Is there a gap in a qutrit chain with the moves 022 ↔ 211 and 201 ↔ 210?

Each site of an infinite chain has the states |0⟩, |1⟩, |2⟩, and H = Σhᵢ, where hᵢ acts on 3 consecutive sites as P₁ + P₂ + 2P₃, with orthogonal projectors on
P₁: |022⟩ − 2|211⟩
P₂: 2|201⟩ − 3|210⟩
P₃: |200⟩
Bound Δ, the infimum of the positive spectrum over all finite defects and domain walls between zero-energy states.

All bounds are rounded outwards (lower ones down, upper ones up). The percentage width comes from the printed bounds, as does the percentage after “at least”, which is rounded down.

The moves conserve the count N(1) + 2N(2). Up to period 3, the repeating patterns on which no term acts are 0, 1, 2, 01, 02, 12, 001, 011 and 122.

Upper bounds. H maps a finite defect in such patterns only to other shapes and positions of it, and any positive level among these is at least Δ (z is the Bloch phase per step, tried at ±1). A search of thousands of defects for low levels gave these examples:
- …222 000… cannot move. On it H = 2.
- …000 222… and …000 211 222… form a closed class, which stays in place. On it 5H = [[1,−2], [−2,4]]. Here there is 1 zero mode, and the next level is 1.
- …0202 2 111… only hops, in steps of 2. On it 5H = 5 − 2z − 2z⁻¹. At z = 1 this is 1/5.

On 4 sites, h₁+h₂ splits the strings on which it acts into connected classes:
0022 0211 (and 11 more with this spectrum): [[1,−2], [−2,4]]/5, eigenvalues 0, 1
0200 (and 5 more with this spectrum): 2

On 5 sites, h₁+h₂+h₃ has these classes:
00022 00211 (and 44 more with this spectrum): [[1,−2], [−2,4]]/5, eigenvalues 0, 1
00200 (and 24 more with this spectrum): 2
02022 02211 21111: [[1,−2,0], [−2,5,−2], [0,−2,4]]/5, eigenvalues 0, 3/5, 7/5
02200 21100 (and 1 more with this spectrum): [[11,−2], [−2,4]]/5, characteristic polynomial 5x² − 15x + 8, eigenvalues (15 − √65)/10, (15 + √65)/10
02201 02210 21101 21110: [[33,−30,−26,0], [−30,58,0,−26], [−26,0,52,0], [0,−26,0,52]]/65, characteristic polynomial x(x − 1)(5x² − 10x + 4), eigenvalues 0, (5 − √5)/5, 1, (5 + √5)/5
20122 21022 21211: [[20,−30,0], [−30,58,−26], [0,−26,52]]/65, characteristic polynomial x(65x² − 130x + 56), eigenvalues 0, (65 − 3√65)/65, (65 + 3√65)/65

A short certificate, checked exactly, is M = 0.5{h₁,h₂} + 0.5{h₂,h₃} + {h₁,h₃} + ΣᵢΣ_P aᵢ(P) g(P) Pᵢ ≥ 0, where h = Σg(P) P:
projector | g | a₁, a₂, a₃ | g − Σa
P₁ | 1 | 0.44, 0.01, 0.43 | 0.12
P₂ | 1 | 0.35, 0.05, 0.48 | 0.12
P₃ | 2 | 0.95, 0.01, 0.92 | 0.12
The anticommutators have total weight 1 at each distance up to 2, as in H², and farther terms commute and have products ≥ 0. So the translates of M add up to at most H² − 0.12H, and Δ ≥ 0.12. On the tightest classes of connected states on which a term acts, M is
00022 00211 (and 5 more with this spectrum): [[43,−86], [−86,172]]/500, eigenvalues 0, 43/100
00201 00210 (and 7 more with this spectrum): [[48,−72], [−72,108]]/325, eigenvalues 0, 12/25
00220 02110 (and 8 more with this spectrum): [[1,−2], [−2,4]]/500, eigenvalues 0, 1/100
02000 (and 8 more with this spectrum): 1/50
02010 02100 (and 8 more with this spectrum): [[4,−6], [−6,9]]/260, eigenvalues 0, 1/20
02022 02211 21111: [[43,−126,80], [−126,376,−248], [80,−248,176]]/500, characteristic polynomial x(62500x² − 74375x + 1533), eigenvalues 0, 0.0210, 1.17
02200 21100: [[341,−122], [−122,44]]/125, characteristic polynomial 3125x² − 9625x + 24, eigenvalues 0.00250, 3.08
02201 02210 21101 21110: [[583,−660,−486,300], [−660,1133,300,−736], [−486,300,572,0], [300,−736,0,572]]/1625, characteristic polynomial x(25x − 11)(3125x² − 4125x + 28), eigenvalues 0, 0.00682, 11/25, 1.31
02202 21102 (and 4 more with this spectrum): [[11,−22], [−22,44]]/125, eigenvalues 0, 11/25
20022 20211: [[1393,−486], [−486,172]]/500, characteristic polynomial 2500x² − 7825x + 34, eigenvalues 0.00435, 3.13
20100 21000 (and 7 more with this spectrum): [[28,−42], [−42,63]]/260, eigenvalues 0, 7/20
20122 21022 21211: [[350,−825,600], [−825,1967,−1459], [600,−1459,1118]]/3250, eigenvalues 0, 0.00991, 1.05

Lower bounds. Let εₘ be the least nonzero level of m consecutive terms with open ends. Terms more than 2 apart commute, so their products are ≥ 0, and ‖h‖ ≤ 2. Squaring the block and adding its translates, as Knabe did, then gives Δ ≥ (mεₘ − 2² × 2)/(m − 2), which no length below makes positive. More flexibly, a semidefinite program makes Σᵢⱼhᵢhⱼ/(m − |i − j|) − γΣhᵢ/m + Y⊗1 − 1⊗Y ≥ 0 on the block, where Y acts on the excited states of m − 1 terms, within each class of strings that they connect. Over all translates Y cancels and only distant products are missing, so H² ≥ γH and Δ ≥ γ.
m | largest matrix | εₘ ≥ | in the class of | unknowns in Y | γ | seconds
3 | 4 | 0.5527 | 02201 | 18 | 0.139 | 0.1
4 | 4 | 0.5527 | 002201 | 88 | 0.139 | 0.6
5 | 6 | 0.3999 | 0202201 | 373 | 0.199999 | 2

What mattered at m = 5. Each version of that inequality is limited by a worst block state (uncertified), whose products at distance 0, 1, … add up to about the best γ, in units of its energy. With Y = 0 it has 24, ≈0, 54, ≈0, 22% of its energy on successive terms (averaged over degenerate states), whereas Y forces equal shares.
version | % of its energy in the leading parts of h | products by distance | γ
Y = 0 | P₁: 78, P₂: 14, P₃: 8 | 1.081, ≈0, −1.081, ≈0, ≈0 | none
no products beyond distance 2 | P₁: 68, P₃: 32 | 1.316, ≈0, −1.176 | 0.139
full | P₁: 100 | 1.000, ≈0, −0.800, ≈0, ≈0 | 0.199999

So 0.199999 ≤ Δ ≤ 1/5, a width of under 0.001% of the upper bound. The level ε₅ exceeds Δ by at least 99%.